Grand potential of free fermions on the deltoidal trihexagonal lattice at T = 1/2

The infinite deltoidal trihexagonal lattice has sites A to F in each cell (r₁,r₂). The bonds are A–B, A–C, A–F(0,−1), B–D(−1,0), B–E, B–E(0,−1), C–D, C–E, C–E(1,−1), D–F, E–F, E–F(−1,0) and their translates, where a bare letter means cell 0. Spinless fermions hop with the one-particle matrix h, whose elements are −1 on every bond, with site energies 1 measured from the chemical potential. With Boltzmann's constant 1, bound W = 1/2 − T ln 2 − Ω, where Ω is the grand potential per site.

Bounds are rounded outwards (lower ones down, upper ones up), and the gaps between them come from the printed numbers.

Over h's eigenvalues ε, Ω = ⟨ε⟩/2 − T⟨ln 2cosh(ε/2T)⟩. So W is the mean of g(x) = (1/2) ln cosh(√x) over the spectrum of x = h². As a sum of T ln(1 + x/ν²) over Matsubara frequencies ν, g has derivatives of alternating sign. The absolute entries of h map the site weights (2, 3, 3, 2, 4, 3) to (11, 15, 15, 11, 22, 15), at most 11/2 times as much, so x ≤ 121/4.

Summing the squares in a row of hᵏ gives the diagonal of h²ᵏ.
At A and D, h²: 4×1² = 4; h⁴: 4² + 6×2² + 3×1² = 43; h⁶: 3×11² + 10² + 3×6² + 9×3² + 6×2² = 676.
At B, C and F, h²: 5×1² = 5; h⁴: 5² + 8×2² + 6×1² = 63; h⁶: 2×14² + 13² + 2×11² + 4×6² + 2×4² + 10×3² + 4×2² + 6×1² = 1091.
At E, h²: 7×1² = 7; h⁴: 7² + 12×2² + 6×1² = 103; h⁶: 19² + 6×14² + 6×6² + 6×4² + 6×3² + 18×1² = 1921; h⁸: 103² + 6×48² + 6×38² + 6×28² + 6×16² + 6×6² + 18×4² + 18×2² + 6×1² = 39919.

For k = 0, 1, …, the moments mₖ = ⟨xᵏ⟩ begin 1, 5, 63, 1091, 21871, 474075, 10771041, 252476845. The means of (121/4 − x)xᵏ begin 101/4, 353/4, 3259/4, 44527/4, 750091/4, 14278911/4.

A Gauss, Radau or Lobatto rule replaces the spectrum by a few weighted nodes with the same moments up to order K, fixing none, one or both ends of x's range as nodes. The others are the roots of a polynomial that is orthogonal under the weight which vanishes at those ends. The rule integrates a Hermite interpolant of g, whose remainder has one sign, so rules with a node at 0 give lower bounds and the others upper bounds.
K = 1: Lobatto gives (101/121) g(0) + (20/121) g(121/4), so W ≥ 0.397.
   Gauss gives g(5), so W ≤ 0.778.
K = 2: Radau gives (38/63) g(0) + (25/63) g(63/5), so W ≥ 0.566.
   Radau gives 0.94375 g(353/101) + 0.056249 g(121/4) ≈ 0.5662 + 0.1352, so W ≤ 0.702.
K = 3: Lobatto gives 0.5187 g(0) + 0.4548 g(3259/353) + 0.026485 g(121/4) ≈ 0 + 0.5338 + 0.0637, so W ≥ 0.597.
   Gauss, from the roots of 19x² − 388x + 743, gives 0.8228 g(2.139) + 0.17723 g(18.282) ≈ 0.3380 + 0.3175, so W ≤ 0.656.
K = 4: Radau, from the roots of 743x² − 20311x + 93796, gives 0.41633 g(0) + 0.48312 g(5.885) + 0.10055 g(21.45) ≈ 0 + 0.420 + 0.198, so W ≥ 0.618.
   Radau, from the roots of 4091x² − 66936x + 101939, gives 0.7619 g(1.699) + 0.2244 g(14.66) + 0.01373 g(121/4) ≈ 0.260 + 0.352 + 0.033, so W ≤ 0.645.
K = 5: Lobatto, from the roots of 509695x² − 11966863x + 46189284, gives 0.37609 g(0) + 0.48729 g(4.870) + 0.12935 g(18.61) + 0.0072685 g(121/4) ≈ 0 + 0.372 + 0.234 + 0.017, so W ≥ 0.623.
   Gauss, from the roots of 3905x³ − 133209x² + 1033308x − 1034728, gives 0.6585 g(1.173) + 0.2745 g(9.742) + 0.06698 g(23.20) ≈ 0.164 + 0.334 + 0.138, so W ≤ 0.636.

Gaps are relative to the last row's midpoint, W ≈ 0.630, and some odd K are skipped.
K | W ≥ | W ≤ | gap/W
6 | 0.6274 | 0.6334 | 0.95%
7 | 0.6285 | 0.6316 | 0.49%
8 | 0.6295 | 0.6311 | 0.25%
10 | 0.63010 | 0.63047 | 0.059%
12 | 0.630222 | 0.630320 | 0.016%
14 | 0.630255 | 0.630282 | 0.0043%
16 | 0.6302641 | 0.6302712 | 0.0011%
18 | 0.6302663 | 0.6302684 | 0.00033%
20 | 0.63026700 | 0.63026756 | 8.9×10⁻⁵%
These rules and 20 exact moments took 0.4 s. The high-temperature series begins 5/4 − 21/8 + 1091/90 − 371807/5040 ≈ −63.02, with growing terms. At K = 8, knowing only x ≤ 121/2 gives W ≤ 0.6313, and having no ceiling W ≤ 0.6316, which multiply the gap by 1.1 and 1.3.

The derivatives of ½√x tanh(√x/2T) and of √x alternate too. At K = 20, the first gives the energy −0.3501640 ≤ ⟨H − μN⟩ ≤ −0.3501571 per site, hence for the entropy s = (⟨H − μN⟩ − Ω)/T, 0.253353 ≤ s ≤ 0.253369. The second gives −0.417 ≤ Ω ≤ −0.405 at T = 0.